Bounds on the lowest ²E′ and ⁴A₂′ levels of three electrons on six charges 1/2 (triangle with its midpoints, R = 3 bohr)

Three electrons move in the continuum around fixed point charges: X(1), X(2) and X(3) form an equilateral triangle of side 2R, and X(4), X(5) and X(6) are the midpoints of the sides opposite them, in that order, where R = 3. In atomic units Ĥ = h₁ + h₂ + h₃ + 1/r₁₂ + 1/r₁₃ + 1/r₂₃, with h = −∇²/2 − (1/2)/r_X(1) − (1/2)/r_X(2) − (1/2)/r_X(3) − (1/2)/r_X(4) − (1/2)/r_X(5) − (1/2)/r_X(6). Energies omit the Coulomb energy among the centres, 9·(1/4)/3 + 3·(1/4)/5.196 + 3·(1/4)/6 ≈ 1.019. The point group is D3h, with X(1) at (3.46, 0, 0) and X(4) at (−1.73, 0, 0) and the others placed by symmetry. In each of the sectors ²E′ (transforming like x) and ⁴A₂′ (transforming like y(3x² − y²)), the levels are E₀ ≤ E₁ ≤ …, with each multiplet counted once. Enclose E₀.

Bounds are rounded outwards (lower ones and ρ down, upper ones up). Percentage gaps come from the printed numbers.

The states of h below −0.216 are counted by the eigenvalues above 1 of its Birman–Schwinger kernel. Expanding that in 1224 Sturmians, with a bound on the rest, shows that eigenvalue number 29 is at most 0.965, so there are only 28: 6×a₁′ + 6×e′ + 3×a₂″ + 3×e″ + a₂′. Gaussian orbitals |i⟩ approximate those, and 3×a₁′ + a₂′ + 2×e′ + e″ more allow for correlation. Bounds on their residuals prove h ≥ Σ eᵢ|i⟩⟨i| − 0.216(1 − P), where P projects on all 38. These are the main ones used below, with their radius about the centre of charge, their mean inverse distance from each kind of centre (which shows where they sit) and their e:

orbital | √⟨r²⟩ | ⟨1/r_X(1)⟩ | ⟨1/r_X(4)⟩ | e
1a₁′ | 2.38 | 0.30 | 0.49 | −0.9480
1e′ | 3.26 | 0.32 | 0.39 | −0.7273
1a₂″ | 3.62 | 0.24 | 0.31 | −0.5615
2a₁′ | 4.41 | 0.30 | 0.30 | −0.5270
2e′ | 4.1 | 0.30 | 0.32 | −0.5093
1e″ | 4.9 | 0.21 | 0.24 | −0.4008
3e′ | 6.1 | 0.19 | 0.23 | −0.3714

Without repulsion a configuration has its bare energy, the sum of its e. Bazley's projection restores part of the repulsion: by Cauchy–Schwarz, 1/r₁₂ is at least the operator that is (Q r₁₂ Q)⁻¹ on a set Q of orbital pairs and 0 elsewhere. One use of it is to split Ĥ into pairs, as half the sum of hᵢ + hⱼ + 2/rᵢⱼ. Each term is then above −1.217 (³E′) as a triplet and −1.291 (¹A₁′) as a singlet. That gives (3/4)(−1.217 − 1.291) ≥ −1.881 for doublets, which have on average 3/2 pairs of each kind, and (3/2)(−1.217) ≥ −1.826 for quartets, whose three pairs are all triplets. With the three projected repulsions kept together, a state with an electron outside P is only known to lie above the other two electrons' bound plus that electron's −0.216. That is a ceiling on the bounds, at −1.554 − 0.216 = −1.770 for doublets and −1.432 − 0.216 = −1.648 for quartets. With all pairs in Q, the sectors with the lowest bounds are:

sector | lowest configuration | bare | configurations | E₀ ≥
²E′ | (1a₁′)² 1e′ | −0.9480 − 0.9480 − 0.7273 = −2.6233 | 3272 | −1.782
²A₂″ | (1a₁′)² 1a₂″ | −0.9480 − 0.9480 − 0.5615 = −2.4575 | 1483 | ceiling
²A₁′ | (1a₁′)² 2a₁′ | −0.9480 − 0.9480 − 0.5270 = −2.4230 | 1725 | ceiling
²A₂′ | 1a₁′ (1e′)² | −0.9480 − 0.7273 − 0.7273 = −2.4026 | 1550 | ceiling
²E″ | (1a₁′)² 1e″ | −0.9480 − 0.9480 − 0.4008 = −2.2968 | 2824 | ceiling
⁴A₂′ | 1a₁′ (1e′)² | −0.9480 − 0.7273 − 0.7273 = −2.4026 | 760 | −1.704
⁴E″ | 1a₁′ 1e′ 1a₂″ | −0.9480 − 0.7273 − 0.5615 = −2.2368 | 1342 | ceiling
⁴E′ | 1a₁′ 1e′ 2a₁′ | −0.9480 − 0.7273 − 0.5270 = −2.2023 | 1466 | ceiling
⁴A₁′ | 1a₁′ 1e′ 2e′ | −0.9480 − 0.7273 − 0.5093 = −2.1846 | 718 | ceiling
⁴A₂″ | 1a₁′ 1e′ 1e″ | −0.9480 − 0.7273 − 0.4008 = −2.0761 | 682 | ceiling

The next bare energies in ²E′ are (1a₁′)² 2e′ at −2.4053, 1a₁′ (1e′)² at −2.4026 and (1a₁′)² 3e′ at −2.2674. The next bare energies in ⁴A₂′ are 1a₁′ 1e′ 2e′ at −2.1846, 1a₁′ 1e′ 3e′ at −2.0467 and (1e′)² 2a₁′ at −1.9816. With Q limited to pairs of the lowest orbitals (24 s in all), the ceiling and the first two levels' bounds are:

orbitals | ²E′ ceiling | E₀ ≥ | E₁ ≥ | ⁴A₂′ ceiling | E₀ ≥ | E₁ ≥
3 | −1.783 | −2.076 | −1.985 | −1.726 | −1.967 | −1.953
4 | −1.782 | −2.075 | −1.985 | −1.692 | −1.967 | −1.953
5 | −1.777 | −2.070 | −1.967 | −1.674 | −1.967 | −1.949
9 | −1.776 | −1.932 | −1.837 | −1.653 | −1.809 | −1.713
13 | −1.775 | −1.835 | −1.823 | −1.651 | −1.711 | −1.711
18 | −1.774 | −1.821 | −1.789 | −1.651 | −1.709 | −1.698
28 | −1.773 | −1.788 | ceiling | −1.650 | −1.708 | ceiling
31 | −1.772 | −1.786 | ceiling | −1.649 | −1.707 | ceiling
38 | −1.770 | −1.782 | ceiling | −1.648 | −1.704 | ceiling

For a normalized ψ of K symmetrized correlated Gaussians, λ = ⟨Ĥ⟩ is an upper bound and r = (Ĥ − λ)ψ is the residual. If λ < ρ ≤ E₁, then (Ĥ − E₀)(Ĥ − ρ) ≥ 0, which gives Temple's E₀ ≥ λ − ‖r‖²/(ρ − λ). Even with half its kinetic energy, h is certified to stay above −1.12. So with T the electrons' kinetic energy and any s > 0, Ĥ + c ≥ (T + s)/2 for c = 3.36 + s/2. Dividing the product by Ĥ + c discounts the residual's short wavelengths, and gives the weighted bound E₀ ≥ λ − μ(ρ + c)/(ρ − λ) for a certified μ ≥ 2⟨r|(T + s)⁻¹|r⟩. Both norms are rounded up far enough to cover the rounding of λ.

²E′ has ρ = −1.77, s = 0.5 and c = 3.61:

K | λ | ‖r‖² | μ | Temple's bound | weighted bound | seconds
2 | −1.713 | 0.156 | 0.0953 | no bound | no bound | 0.2
4 | −1.734 | 0.120 | 0.0571 | no bound | no bound | 0.4
8 | −1.759 | 0.0895 | 0.0242 | no bound | no bound | 1.1
16 | −1.766 | 0.0658 | 0.0127 | no bound | no bound | 3.1
32 | −1.770 | 0.0424 | 0.00582 | no bound | no bound | 11
64 | −1.7727 | 0.0276 | 0.00231 | −12.0 | −3.3470 | 45
128 | −1.7734 | 0.0161 | 0.000732 | −6.51 | −2.1696 | 190

In the last row ρ − λ = 0.0034, so the weighted bound subtracts 0.000732·1.84/0.0034 ≤ 0.3962.

⁴A₂′ has ρ = −1.648, s = 0.5 and c = 3.61:

K | λ | ‖r‖² | μ | Temple's bound | weighted bound | seconds
2 | −1.675 | 0.118 | 0.0454 | −6.05 | −4.975 | 0.1
4 | −1.690 | 0.0816 | 0.0185 | −3.64 | −2.555 | 0.4
8 | −1.6954 | 0.0586 | 0.00917 | −2.94 | −2.0750 | 1.1
16 | −1.6990 | 0.0372 | 0.00356 | −2.429 | −1.8360 | 3.4
32 | −1.7001 | 0.0232 | 0.00111 | −2.146 | −1.7420 | 14
64 | −1.7005 | 0.0122 | 0.000342 | −1.933 | −1.7133 | 47
128 | −1.70066 | 0.00692 | 9.64×10⁻⁵ | −1.833 | −1.70426 | 200

In the last row ρ − λ = 0.05266, so the weighted bound subtracts 9.64×10⁻⁵·1.962/0.05266 ≤ 0.00360.

Here are the lower bounds together. In brackets is each one's gap to the best upper bound, relative to the ionization energy (the ion's ground energy, from a separate trial function, less this level's upper bound: −1.548 + 1.773 = 0.225 for ²E′) and the mean electron repulsion (0.623 for ⁴A₂′).

method | ²E′ | ⁴A₂′
bare | −2.6233 (378%) | −2.4026 (113%)
pairs | −1.881 (48%) | −1.826 (20%)
Bazley, 38 orbitals | −1.782 (3.8%) | −1.704 (0.54%)
Temple | −6.51 (2105%) | −1.833 (21%)
weighted | −2.1696 (176%) | −1.70426 (0.58%)
E₀ ∈ | [−1.782, −1.7734] | [−1.704, −1.70066]

⁴A₂′ − ²E′ is in [0.0694, 0.08134], and the first row whose bound on ⁴A₂′ proves that order is "Bazley, 38 orbitals". Adding at most 1.020 for the centres puts ²E′ below −0.753, at least 0.378 below separated centres with one 1s electron on a charge 1/2, one 1s electron on another charge 1/2 and one 1s electron on another charge 1/2 (−1/8 − 1/8 − 1/8 = −0.375), which is not the only way to break up. Adding at most 1.020 for the centres puts ⁴A₂′ below −0.680, at least 0.305 below separated centres with one 1s electron on a charge 1/2, one 1s electron on another charge 1/2 and one 1s electron on another charge 1/2. The lowest doublet is ²E′, as the same methods give at least −1.770 in every other sector. The lowest quartet is ⁴A₂′, as the same methods give at least −1.648 in every other sector. The last trial functions have these means, which are not bounds (Σ runs over the electrons or their pairs, and equivalent centres are averaged):

state | kinetic energy | r₁₂ | Σ1/rᵢⱼ | Σ1/r_X(1) | Σ1/r_X(4)
²E′ | 0.585 | 5.05 | 0.706 | 0.916 | 1.128
⁴A₂′ | 0.691 | 5.42 | 0.623 | 0.945 | 1.064